Heisenberg network of six spins with a staggered mode

With Pauli matrices X, Y, Z, and no cut-off on the quanta, whose energy is the unit,
H = h + a†a + gV(a + a†), g = 0.3,
h = 0.5(X₁X₂ + Y₁Y₂ + Z₁Z₂ + X₁X₄ + Y₁Y₄ + Z₁Z₄ + X₂X₃ + Y₂Y₃ + Z₂Z₃ + X₂X₆ + Y₂Y₆ + Z₂Z₆ + X₃X₄ + Y₃Y₄ + Z₃Z₄ + X₃X₅ + Y₃Y₅ + Z₃Z₅ + X₃X₆ + Y₃Y₆ + Z₃Z₆ + X₄X₅ + Y₄Y₅ + Z₄Z₅ + X₄X₆ + Y₄Y₆ + Z₄Z₆),
V = Z₁ − Z₂ + Z₃ − Z₄ + Z₅ + Z₆.
Enclose the lowest energy E.

Bounds are rounded outwards (lower ones down, upper ones up). Gaps come from the printed numbers.

h has the lowest level −5.661. With |A|² = A†A, dropping |a + gV|² leaves h − 0.09V² ≥ −6.909, where
V² = 6 − 2(Z₁Z₂ − Z₁Z₃ + Z₁Z₄ − Z₁Z₅ − Z₁Z₆ + Z₂Z₃ − Z₂Z₄ + Z₂Z₅ + Z₂Z₆ + Z₃Z₄ − Z₃Z₅ − Z₃Z₆ + Z₄Z₅ + Z₄Z₆ − Z₅Z₆).
The bound ignores the commutators
C = [h, V] = 2i(X₁Y₂ − Y₁X₂ + X₁Y₄ − Y₁X₄ − X₂Y₃ + Y₂X₃ − X₂Y₆ + Y₂X₆ + X₃Y₄ − Y₃X₄ − X₄Y₅ + Y₄X₅ − X₄Y₆ + Y₄X₆),
D = [V, C] = −8(X₁X₂ + Y₁Y₂ + X₁X₄ + Y₁Y₄ + X₂X₃ + Y₂Y₃ + X₂X₆ + Y₂Y₆ + X₃X₄ + Y₃Y₄ + X₄X₅ + Y₄Y₅ + X₄X₆ + Y₄Y₆),
C†C = 56 − 8(Z₁Z₂ + Z₁Z₄ − X₁X₅ − Y₁Y₅ + Z₂Z₃ + Z₂Z₆ + Z₃Z₄ − X₃X₅ − Y₃Y₅ + Z₄Z₅ + Z₄Z₆ − X₅X₆ − Y₅Y₆) + 16(X₁X₃ + Y₁Y₃ + X₁X₆ + Y₁Y₆ + X₃X₆ + Y₃Y₆) + 24(X₂X₄ + Y₂Y₄) − 8(X₁X₂Y₃Y₄ + X₁Y₂Y₃X₄ + Y₁X₂X₃Y₄ + Y₁Y₂X₃X₄ + X₁Y₂X₄Y₅ − X₁Y₂Y₄X₅ − Y₁X₂X₄Y₅ + Y₁X₂Y₄X₅ + X₁X₂Y₄Y₆ + X₁Y₂X₄Y₆ + Y₁X₂Y₄X₆ + Y₁Y₂X₄X₆ − X₂Y₃X₄Y₅ + X₂Y₃Y₄X₅ + Y₂X₃X₄Y₅ − Y₂X₃Y₄X₅ + X₂X₃Y₄Y₆ + X₂Y₃Y₄X₆ + Y₂X₃X₄Y₆ + Y₂Y₃X₄X₆ − X₂X₄Y₅Y₆ + X₂Y₄X₅Y₆ + Y₂X₄Y₅X₆ − Y₂Y₄X₅X₆) + 16(X₁Y₂X₃Y₄ + Y₁X₂Y₃X₄ + X₁Y₂Y₄X₆ + Y₁X₂X₄Y₆ + X₂Y₃X₄Y₆ + Y₂X₃Y₄X₆).

Eigenstates have ⟨[H, Va]⟩ = ⟨(C − V)a − gV²⟩ = 0. Adding cg times this and its adjoint turns the square into |a + g(1 − c)V − gcC|², and leaves h − g²[(1 + c²)V² − c(1 − c)D + c²C†C]. Its lowest level, a lower bound on E for any c, is at least −6.825 at c = 0.03, −6.786 at 0.05, −6.748 at 0.1, −6.797 at 0.15 and −6.940 at 0.2 (near the best of eleven values tried, 10 ms in all). For c = 0.1 the operator is
h − 0.0909V² + 0.0081D − 0.0009C†C.

The adiabatic bound works with the coordinate q = (a + a†)/2 instead. The zero-point energy of an oscillator of frequency κ gives a†a ≥ (1 − κ²)q² − (1 − κ)/2, and what is left can be minimized at each q. The lowest level of h + 0.6qV is concave in q, so it lies above its chords, and its slope is at most 3.6 in size. At q = 0, ±0.4, …, ±2.4 it is at least −5.662, −5.962, −6.694, −7.932, −9.225, −10.552, −11.903. With κ = 0.1 the worst piece is −3.917 − 3.3175q + 0.99q² − 0.45, at q ≈ 1.676, so E ≥ −7.147. A finer and wider grid gives −7.144 at κ = 0.1, and a coherent state at q = 1.6 gives E ≤ −6.664.

Ritz gives −5.971 with 1 quantum, −6.081 with 2, −6.448 with 4, −6.6814 with 8 and −6.6911066 with 16. From below, E ≥ x if every 64×64 pivot Fₙ = h + n − x − (n + 1)g²VFₙ₊₁⁻¹V is positive, where a completed square shows Fₙ ≥ n/2 for large n. With that and Ritz at 26 quanta, E is in [−6.6911069, −6.6911068] (90 ms). Relative to the shift from h's level (≈ 1.03) the gaps are 21% (square), 5.5% (commutator) and 44% (adiabatic).

uncertified means | h | V² | D | C†C
lowest level at c = 0 | −4.22 | 29.89 | 36.59 | 96.91
at c = 0.1 | −4.07 | 31.34 | 32.02 | 101.84
Ritz state, with ⟨a†a⟩ ≈ 2.7 | −3.98 | 31.78 | 30.11 | 107.72

As g varies, with the lower bounds on the left:
g | square | commutator (c) | adiabatic (κ) | E | coherent state
0.075 | −5.721 | −5.697 (0.2) | −5.697 (0.93) | [−5.683, −5.682] | −5.661
0.15 | −5.903 | −5.808 (0.2) | −5.809 (0.75) | [−5.753, −5.752] | −5.661
0.225 | −6.218 | −6.011 (0.2) | −6.054 (0.3) | [−5.891, −5.890] | −5.680
0.3 | −6.909 | −6.748 (0.1) | −7.144 (0.1) | [−6.692, −6.691] | −6.664
0.45 | −10.521 | −10.383 (0.05) | −10.822 (0.05) | [−10.340, −10.339] | −10.328
0.6 | −15.938 | −15.837 (0.03) | −16.301 (0) | [−15.806, −15.805] | −15.797